Closed-form bounds for a C₂₂H₁₆ hydrocarbon with four hexagons in the Hubbard model

The molecule is C₂₂H₁₆, with the SMILES C=Cc1cc2ccc3c4ccccc4ccc3c2cc1C=C. Its 22 carbons, numbered in that order, have one π orbital each, and the 25 bonds are 1–2–…–22, 3–20, 5–18, 8–17 and 9–14. The Hamiltonian is H = −t Σ hᵢⱼ + U Σ nᵢ↑nᵢ↓, where hᵢⱼ = Σσ (c†ᵢσ cⱼσ + h.c.) hops along a bond. Here t = 1 and U = 4, so energies are in units of t.

We bracket E₀, the lowest energy of this finite lattice model with 22 π electrons, from the bond graph and its spectrum. Working figures are rounded, while bounds come from interval arithmetic.

Bounds are rounded outwards (lower ones down, upper ones up), and working figures to the nearest. Gaps and percentages come from the printed bounds, and a percentage after “at least” is rounded down.

The graph is bipartite, with the 11 atoms 1, 3, 5, 7, 9, 11, 13, 15, 17, 19 and 21 on one sublattice and 11 on the other, so by Lieb's theorem the ground state has spin 0. Its adjacency matrix A has no zero eigenvalues, and the eigenvalues are ±x, where y = x² solves y¹¹ − 25y¹⁰ + 264y⁹ − … − 64 = 0. So x = 2.51966, 2.25970, 1.90404, 1.58320, 1.41421 (twice), 1.17826, 0.92129, 0.79045, 0.56799 and 0.47819. Dropping the repulsion gives E₀ ≥ −2Σx ≥ −30.063.

Langer and Mattis's bound splits H − 22 by spin, into two copies of Tσ + Σsᵢ(nᵢσ − ½), where Tσ is one spin's hopping and sᵢ = 2nᵢ,−σ − 1 = ±1 is conserved. With s the diagonal matrix of those signs, each is at least −½tr√(A² + 1 − (As + sA)). Changing sign on one sublattice reverses only the last term, so by concavity it can be dropped:
E₀ ≥ 22 − tr√(A² + 1) ≈ 22 − 2(2.7108 + 2.4711 + 2.1507 + 1.8726 + 2×1.7320 + 1.5454 + 1.3597 + 1.2747 + 1.1500 + 1.1085) = −16.2150, and the certified bound is E₀ ≥ −16.216.

Counting closed walks avoids the eigenvalues. From tr A² = 50, Jensen's inequality gives E₀ ≥ 22 − 22√(25/11 + 1) ≥ −17.800. The graph has 25 bonds, 36 two-bond paths, 53 three-bond paths, eight three-armed stars and four 6-cycles, so tr A⁴ = 2×25 + 4×36 = 194 and tr A⁶ = 2×25 + 12×36 + 6×53 + 12×8 + 12×4 = 944. The Gauss rule with these moments of y = x² has nodes at the roots of 442y² − 2767y + 2391, 1.03534 and 5.22484, with weights 15.50221 and 6.49779. It can only overestimate √(y + 1), whose fourth derivative is negative, so E₀ ≥ −16.329, which recovers 93% of the 1.584 that Jensen lost.

For upper bounds, let the two spins fill the negative levels of −A with opposite staggered potentials ±Δ. At Δ = 1.5, with ω = √(x² + Δ²), each eigenvalue ±x contributes −x²/ω to the hopping energy and Δ/ω to the total staggered moment.

x | eigenvalues | ω | x²/ω | Δ/ω
2.51966 | 2 | 2.93235 | 2.16505 | 0.51154
2.25970 | 2 | 2.71224 | 1.88267 | 0.55305
1.90404 | 2 | 2.42392 | 1.49566 | 0.61883
1.58320 | 2 | 2.18095 | 1.14928 | 0.68777
1.41421 | 4 | 2.06155 | 0.97014 | 0.72761
1.17826 | 2 | 1.90743 | 0.72784 | 0.78640
0.92129 | 2 | 1.76033 | 0.48217 | 0.85211
0.79045 | 2 | 1.69553 | 0.36850 | 0.88468
0.56799 | 2 | 1.60394 | 0.20114 | 0.93520
0.47819 | 2 | 1.57438 | 0.14524 | 0.95276

The hopping energy is −21.11566, and the moment per atom is m = 0.748869. Each atom's double occupancy is (1 − mᵢ²)/4, and uneven moments only lower the total, so this spin-density wave's repulsion is at most 22(1 − m²) ≈ 9.66229, and E₀ ≤ −11.453. A self-consistent unrestricted determinant reaches −11.513, with |n↑ − n↓| = 0.87 (1, 22), 0.77 (2, 4, 6, 13, 15, 19, 21), 0.76 (7, 10, 11, 12, 16), 0.68 (3, 8, 9, 17, 18, 20) and 0.67 (5, 14) on the atoms in brackets.

The free determinant Φ can also be mixed with Σ(nᵢ↑ − ½)(nᵢ↓ − ½)Φ. Φ's bond orders pᵢⱼ = (sign A)ᵢⱼ run from 0.420 on 2–3 to 0.903 on 1–2. Before rounding, they have Σp⁴ = 4.3376 over all pairs and Σp³ = 6.1918 over bonds. By Wick's theorem the new state has norm² v = (22 + 2×4.3376)/16 = 1.9172, and lies (30.0624 + 2×6.1918)/(4v) = 5.5349 above Φ. This two-state mixture has about −8.0624 + 2.76745 − √(2.76745² + 16v), and gives E₀ ≤ −11.486.

A product of singlets puts the six-electron ground state on the hexagons {3, 4, 5, 18, 19, 20} and {8, 9, 14, 15, 16, 17} (at most −3.6687 each) and the two-electron one on 1–2, 6–7, 10–11, 12–13 and 21–22 (2 − √8 = −0.8284 each). The other eight bonds average to zero, so E₀ ≤ −11.479.

With the unrestricted determinant, −16.216 ≤ E₀ ≤ −11.513, a gap of 41% of that state's binding energy from separate atoms. A matrix-product state of bond dimension 200 reaches −14.118, so at least 55% of that gap is on the upper side. The ground state is also a trial state at any other U′, with energy E₀ + (U′ − 4)D, where D = Σ⟨nᵢ↑nᵢ↓⟩. Langer and Mattis's bound is −23.203 at U′ = 1.5 and −10.045 at U′ = 8.5, so (−10.045 + 14.118)/4.5 ≤ D ≤ (−14.118 + 23.203)/2.5. The mean double occupancy D/22 therefore lies between 0.041 and 0.166.